Handy–Bessis bounds for a superconducting island with Josephson energy −15 cos φ − 4 cos 3φ

A superconducting island has H = 4n² + V in units of its charging energy e²/2C, with V = −15 cos φ − 4 cos 3φ. The phase φ has period 2π, and n = −i d/dφ counts Cooper pairs, with no cut-off. V has a local minimum of −19.0 at φ = 0; a local maximum of 19.0 at φ = π. Bound the lowest level, E₀.

Bounds, including derived ones, are rounded outwards (lower ones down, upper ones up). Widths come from the printed numbers.

The lowest state has no node, so cₜ = ∫ψ cos tφ dφ are the moments of a positive measure. For a test function h, (H − E)h = R with
  R = −4h″ + (−15 cos φ − 4 cos 3φ − E)h.
At E = E₀, ∫Rψ dφ = 0. Taking h = cos tφ gives
  −2cₜ₊₃ − 7.5cₜ₊₁ + [4t² − E]cₜ − 7.5cₜ₋₁ − 2cₜ₋₃ = 0
With c₀ = 1, in terms of E, c₁ and c₂,
  c₃ = −0.25E − 3.75c₁
  c₄ = −3.75 + 2c₁ − 0.5Ec₁ − 4.75c₂
  c₅ = (15E + 149c₁ + 128c₂ − 8Ec₂)/16
  c₆ = (209 − 72E + 2E² − 1200c₁ + 60Ec₁ + 225c₂)/16
  c₇ = (−7680 − 45E + 2697c₁ − 1088Ec₁ + 16E²c₁ − 11648c₂ + 272Ec₂)/64

Their Toeplitz matrix must be positive. Where that fails, some h has R > 0, which the integral above forbids at E₀. At E = −13,
  h = 9.6 + 3 cos 2φ + cos 3φ
  h″ = −12 cos 2φ − 9 cos 3φ
  R = 122.8 − 172.5 cos φ + 79.5 cos 2φ − 11.9 cos 3φ − 7.5 cos 4φ − 6 cos 5φ − 2 cos 6φ
R is positive, with minimum 2.4 at φ = 0. As h > 0 too, the local energy E + R/h exceeds E, and E₀ > −13 (Barta).
At E = −10.9,
  h = 49.5 + 61 cos φ + 25 cos 2φ + 9 cos 3φ + 2 cos 4φ + cos 5φ
  h″ = −61 cos φ − 100 cos 2φ − 81 cos 3φ − 32 cos 4φ − 25 cos 5φ
  R = 64.05 − 75.1 cos φ + 23.5 cos 2φ + 21.6 cos 3φ − 47.2 cos 4φ + 45.9 cos 5φ − 25.5 cos 6φ − 4 cos 7φ − 2 cos 8φ
R is positive, with minimum 1.3 at φ = 0. Also h > 0, so E₀ > −10.9.
At E = −8,
  h = −2 − 7 cos φ − 2 cos 2φ − cos 3φ
  h″ = 7 cos φ + 8 cos 2φ + 9 cos 3φ
  R = 38.5 − 35 cos φ + 26 cos 2φ − 21 cos 3φ + 21.5 cos 4φ + 4 cos 5φ + 2 cos 6φ
R is positive, with minimum 1.5 at φ ≈ ±0.661. Here h changes sign at φ ≈ ±1.57. Kept only where h < 0, so that hR < 0, the test function is a trial state of energy below E, so E₀ < −8.
At E = −10.5,
  h = −42.4 − 70 cos φ − 23 cos 2φ − 10 cos 3φ − 2 cos 4φ − cos 5φ
  h″ = 70 cos φ + 92 cos 2φ + 90 cos 3φ + 32 cos 4φ + 25 cos 5φ
  R = 99.8 − 156.5 cos φ + 132.5 cos 2φ − 107.9 cos 3φ + 73.5 cos 4φ − 49.5 cos 5φ + 27.5 cos 6φ + 4 cos 7φ + 2 cos 8φ
R is positive, with minimum 1.1 at φ ≈ ±0.423. Here h changes sign at φ ≈ ±2.29, so E₀ < −10.5.
The table has the best bounds found as more moments are used, each with an exactly checked h. Diagonalization guides the search for E. The interval's width is relative to the first excitation energy, E₁ − E₀ ≈ 12.2.

moments up to | largest parity block | E₀ | width | seconds
harmonic 4 | 3 | [−17.2, 0.2] | 1.4 | 0.03
harmonic 6 | 4 | [−12.3, −8.5] | 0.31 | 0.03
harmonic 8 | 5 | [−10.88, −10.53] | 0.029 | 0.03
harmonic 10 | 6 | [−10.713, −10.692] | 0.0017 | 0.03
harmonic 12 | 7 | [−10.70317, −10.70230] | 7.1×10⁻⁵ | 0.04
harmonic 14 | 8 | [−10.702751, −10.702724] | 2.2×10⁻⁶ | 0.05
harmonic 16 | 9 | [−10.7027379, −10.7027372] | 5.7×10⁻⁸ | 0.06

Let E* be the lowest level for V = −15 cos φ − 2 cos 3φ. With test functions h,
  R = −4h″ + (−15 cos φ − 2 cos 3φ − E)h
  −cₜ₊₃ − 7.5cₜ₊₁ + [4t² − E]cₜ − 7.5cₜ₋₁ − cₜ₋₃ = 0
  c₃ = −0.5E − 7.5c₁
  c₄ = −7.5 + 4c₁ − Ec₁ − 8.5c₂
  c₅ = 3.75E + 47.75c₁ + 16c₂ − Ec₂
At E = −10.28,
  h = 113 + 144 cos φ + 52 cos 2φ + 14 cos 3φ + 3 cos 4φ + cos 5φ
  h″ = −144 cos φ − 208 cos 2φ − 126 cos 3φ − 48 cos 4φ − 25 cos 5φ
  R = 67.64 − 83.68 cos φ + 36.56 cos 2φ + 9.42 cos 3φ − 33.66 cos 4φ + 35.78 cos 5φ − 21.5 cos 6φ − 3 cos 7φ − cos 8φ
R is positive, with minimum 4.2 at φ ≈ ±0.892. Also h > 0, so E* > −10.28.
At E = −10.1,
  h = −103.4 − 150 cos φ − 50 cos 2φ − 14 cos 3φ − 3 cos 4φ − cos 5φ
  h″ = 150 cos φ + 200 cos 2φ + 126 cos 3φ + 48 cos 4φ + 25 cos 5φ
  R = 94.66 − 136 cos φ + 76 cos 2φ − 41.1 cos 3φ + 40.2 cos 4φ − 37.6 cos 5φ + 21.5 cos 6φ + 3 cos 7φ + cos 8φ
R is positive, with minimum 1.6 at φ ≈ ±0.453. Here h changes sign at φ ≈ ±2.53, so E* < −10.1.
Moments up to harmonic 16 put E* in [−10.1889733, −10.1889731], and E* − E₀ in [0.5137639, 0.5137648].